Quantum Max Cut on a graph with 6 vertices and 11 edges, with weights

On 6 qubits, hᵢⱼ = (1 − SWAPᵢⱼ)/2 projects on a singlet. Bound the top eigenvalue λ of Σ w hᵢⱼ over the 11 edges:
w = 3 on 1–5
w = 2 on 1–2, 2–3, 2–4, 2–5, 3–4, 3–5, 3–6, 4–5, 4–6
w = 1 on 5–6

Bounds are rounded outwards (lower ones down, upper ones up). Percentages come from the printed bounds, and the share of λ that the matching achieves is rounded down.

Any state's score bounds λ from below. A maximum cut, {1,3,4} | {2,5,6}, misses 2–5, 3–4, 5–6, and scores 17/2 as a product state. Singlets on the matching 1–5, 2–3, 4–6 leave 1/4 on the other edges, and score 7 + 15/4 = 10.75.

From above, a star of d edges has Σh ≤ (d+1)/2, so the positive parts of 2⟨h⟩ − 1 form a fractional matching. Its dual, yᵢ + yⱼ ≥ w with y = 3/2 on {1,3,4,5} and 1/2 on {2,6}, gives λ ≤ (22 + 7)/2 = 14.5.

Squares of Hermitian operators are nonnegative, and expand by h² = h and {hᵢⱼ, hᵢₖ} = (hᵢⱼ + hᵢₖ − hⱼₖ)/2. Images are under (3 4).
  (2 − (h₁₂ + h₂₃ + h₂₄ + h₂₅))² = 4 − 1.5(h₁₂ + h₂₃ + h₂₄ + h₂₅) − 0.5(h₁₃ + h₁₄ + h₁₅ + h₃₄ + h₃₅ + h₄₅), weight 59
  (8 − 4h₂₃ − 5(h₃₄ + h₃₆) − 3h₃₅)² = 64 − 22h₂₃ − 25(h₃₄ + h₃₆) − 18h₃₅ − 10(h₂₄ + h₂₆) − 6h₂₅ − 7.5(h₄₅ + h₅₆) − 12.5h₄₆, weight 15, 2 images
  (3 − 2h₁₅ − (h₃₅ + h₄₅))² = 9 − 6h₁₅ − 3.5(h₃₅ + h₄₅) − (h₁₃ + h₁₄) − 0.5h₃₄, weight 12
  (8 − 6h₁₅ − 2(h₃₅ + h₄₅) − h₅₆)² = 64 − 45h₁₅ − 19(h₃₅ + h₄₅) − 10h₅₆ − 6(h₁₃ + h₁₄) − 3h₁₆ − 2h₃₄ − (h₃₆ + h₄₆), weight 6
  (3 − 2(h₁₂ + h₁₅ + h₂₅))² = 9 − 6(h₁₂ + h₁₅ + h₂₅), weight 80
The weighted sum is ≥ 0, with constant 59×4 + 2×15×64 + 12×9 + 6×64 + 80×9 = 3368. Dropping non-edges, each coefficient of −h should reach 284w:
  1–2: 59×1.5 + 80×6 = 568.5
  1–5: 59×0.5 + 12×6 + 6×45 + 80×6 = 851.5, short by 0.5
  2–3, 2–4: 59×1.5 + 15×22 + 15×10 = 568.5
  2–5: 59×1.5 + 2×15×6 + 80×6 = 748.5
  3–4: 59×0.5 + 2×15×25 + 12×0.5 + 6×2 = 797.5
  3–5, 4–5: 59×0.5 + 15×18 + 15×7.5 + 12×3.5 + 6×19 = 568
  3–6, 4–6: 15×25 + 15×12.5 + 6×1 = 568.5
  5–6: 2×15×7.5 + 6×10 = 285
Since h ≤ 1, λ ≤ (3368 + 0.5)/284 < 11.8610.

Diagonalization certifies 11.67617 ≤ λ ≤ 11.67618. Measured from the lower end, the stars are 24% off and these squares 1.6%. At level k of a hierarchy, a semidefinite program finds the best sum of squares of degree-k polynomials in Paulis or swaps:
  Pauli level 1 (11 moments): λ ≤ 14.5001, 24% off
  swap level 1 (38 moments): λ ≤ 11.67618, <0.001% off
  Pauli level 2 (38 moments): λ ≤ 11.67618, <0.001% off
  swap level 2 (47 moments, 0.3 s): λ ≤ 11.67618, <0.001% off

Total spin 3 scores 0. For each lower total spin S, the top eigenvalue, and its bound from swap level 1 with ⟨hS²⟩ = S(S+1)⟨h⟩ imposed:
  S = 2, irrep [5,1], dimension 6 − 1 = 5: x/2 ≈ 6.229, where x⁴ − 34x³ + 411x² − 2062x + 3552 = 0; bound 6.230
  S = 1, irrep [4,2], dimension 15 − 6 = 9: 9.905; bound 9.917
  S = 0, irrep [3,3], dimension 20 − 15 = 5: x/2 ≈ 11.676, where x² − 35x + 272 = 0; bound 11.677
Only S = 0 has a bound reaching λ.

By the printed squares alone, the matching achieves 10.75/11.8610 ≥ 90.6% of λ.